Free energy of the spin-½ XXZ model on the rutile net with two types of bond at T = 10

The infinite rutile net has sites A to F in each cell (x,y,z). With a bare letter meaning cell 0, the bonds of type 1 are the translates of A–D, A–D(0,0,−1), A–E, A–E(0,0,−1), B–F, B–F(0,0,−1), C–F and C–F(0,0,−1); those of type 2 are the translates of A–B(1,0,0), A–C(0,−1,0), D–F(1,−1,0) and E–F. Each site has Pauli matrices X, Y, Z, and H is the sum of XᵢXⱼ + YᵢYⱼ + 2 ZᵢZⱼ over bonds of type 1 and 2 XᵢXⱼ + 2 YᵢYⱼ + 4 ZᵢZⱼ over bonds of type 2. Bound f = −T ln tr e^(−H/T) per site.

Bounds are rounded outwards (lower ones down, upper ones up). Gaps and their scale Δ come from the printed numbers, and Δ is rounded up.

Cover the lattice with copies of a tile of N sites. The product of their Gibbs states gives Nf ≤ −T ln tr e^(−H_tile/T) + ⟨cut bonds⟩ (Gibbs–Bogoliubov). For a lower bound, put bonds related by H's symmetries in one class, and divide each coupling in the tile by the share of its class that the tiles keep. H is then the mean of that tiling's symmetric images, and as f is concave in H, Nf is at least the scaled tile's free energy.

The tile 1 = C(0,−1,0), 2 = A, 3 = E, 4 = F, 5 = B(1,0,0), 6 = D(−1,1,0) has the trace 2e^(2.31) + e^(2.16) + e^(2.09) + e^(7/5) + e^(1.22) + … ≈ 110.26, and the cut bonds average zero, so f ≤ −7.8380. Scaling 2–3 by 8 makes the trace 2e^(4.33) + e^(4.14) + e^(4.06) + 2e^(3.46) + e^(3.42) + … ≈ 581.84, so f ≥ −10.6104.

These are the bounds from the tiles found to keep the most squared coupling, with times that leave out that search.
N | bonds kept | f ≥ | f ≤ | time
6 | 5 of 12 | −10.6104 | −7.8380 | 0.03 s
12 | 12 of 24 | −9.3767 | −7.8841 | 3 s

Now order the sites by z, then y, then x, then letter. Give each a shield, a few earlier sites, and let h be its bonds to earlier sites. By strong subadditivity, f is at least the mean over sites of ⟨h⟩ − T[S(site and shield) − S(shield)]. Each term alone is at least −T ln λmax(R), where R is e^(−h/T) traced over the site.
A has the earlier neighbours C(0,−1,0), E(0,0,−1), D(0,0,−1), and R has eigenvalues 2.085 (×2), 2.283 (×2), 2.451 (×2), 2.879 (×2). Its shield then grows by F(1,−1,0), F(1,0,−1).
B has the earlier neighbours A(−1,0,0), F(0,0,−1), and R has eigenvalues 2.076, 2.277, 2.530 (×2). Its shield then grows by A, C(−1,0,0), D(−1,0,0).
C has the earlier neighbour F(0,0,−1), and R = 2.065. Its shield then grows by D(0,1,−1), E(0,1,−1), B, F(1,1,−1).
D has the earlier neighbours A, F(1,−1,0), and R has eigenvalues 2.076, 2.277, 2.530 (×2). Its shield then grows by F(0,−1,0), C, B.
E has the earlier neighbour A, and R = 2.065. Its shield then grows by C, B, D, F(0,−1,0).
F has the earlier neighbours E, C, B, and R has eigenvalues 2.085 (×2), 2.283 (×2), 2.451 (×2), 2.879 (×2). Its shield then grows by C(−1,0,0), D(−1,0,0).
So −(5/3) ln(2.879 × 2.530 × 2.065 × 2.530 × 2.065 × 2.879) gives f ≥ −9.04. The Markov entropy decomposition instead minimizes that mean over density matrices that agree wherever their images under H's symmetries overlap, with shields grown to k sites. Its gap to the best tiling's f ≤ −7.8841 is given relative to Δ = 1.32, the most that the best lower bound lets f lie below −T ln 2.
k | unknown averages | f ≥ | gap/Δ | time
1 | 18 | −8.6627 | 59% | 0.4 s
2 | 20 | −8.5163 | 48% | 0.4 s
3 | 41 | −8.4415 | 42% | 0.6 s
4 | 264 | −8.2898 | 31% | 2 s
5 | 1283 | −8.2510 | 28% | 10 s

These are some uncertified averages in the density matrices that attain those bounds, with a dash where none of them holds the sites.
average | k = 1 | k = 2 | k = 5
⟨XX⟩ on A, D | −0.142 | −0.107 | −0.107
⟨ZZ⟩ on A, D | −0.429 | −0.399 | −0.240
⟨XX⟩ on A, B(1,0,0) | −0.221 | −0.234 | −0.255
⟨ZZ⟩ on A, B(1,0,0) | −0.487 | −0.478 | −0.429
⟨ZZ⟩ on C(0,−1,0), E(0,0,−1) | 0.716 | 0.373 | 0.120
⟨ZZ⟩ on E(0,0,−1), D(0,0,−1) | 0.752 | 0.797 | 0.111
⟨ZZ⟩ on A(−1,0,0), F(0,0,−1) | 0.736 | 0.716 | 0.204
⟨ZZ⟩ on F(0,0,−1), D(0,1,−1) | – | −0.897 | −0.133

With translations as the only lattice symmetry, k = 3 gives −8.5068. For comparison, the high-temperature series −T ln 2 − 12T⁻¹ − (40/3)T⁻² + 84T⁻³ is no bound. It is set beside the bounds on f here.
T | k = 3 ≥ | tiles ≤ | series
40 | −28.085 | −27.957 | −28.033
20 | −14.595 | −14.334 | −14.486
10 | −8.442 | −7.884 | −8.181
5 | −6.435 | −5.236 | −5.727
5/2 | −6.346 | −4.406 | −3.290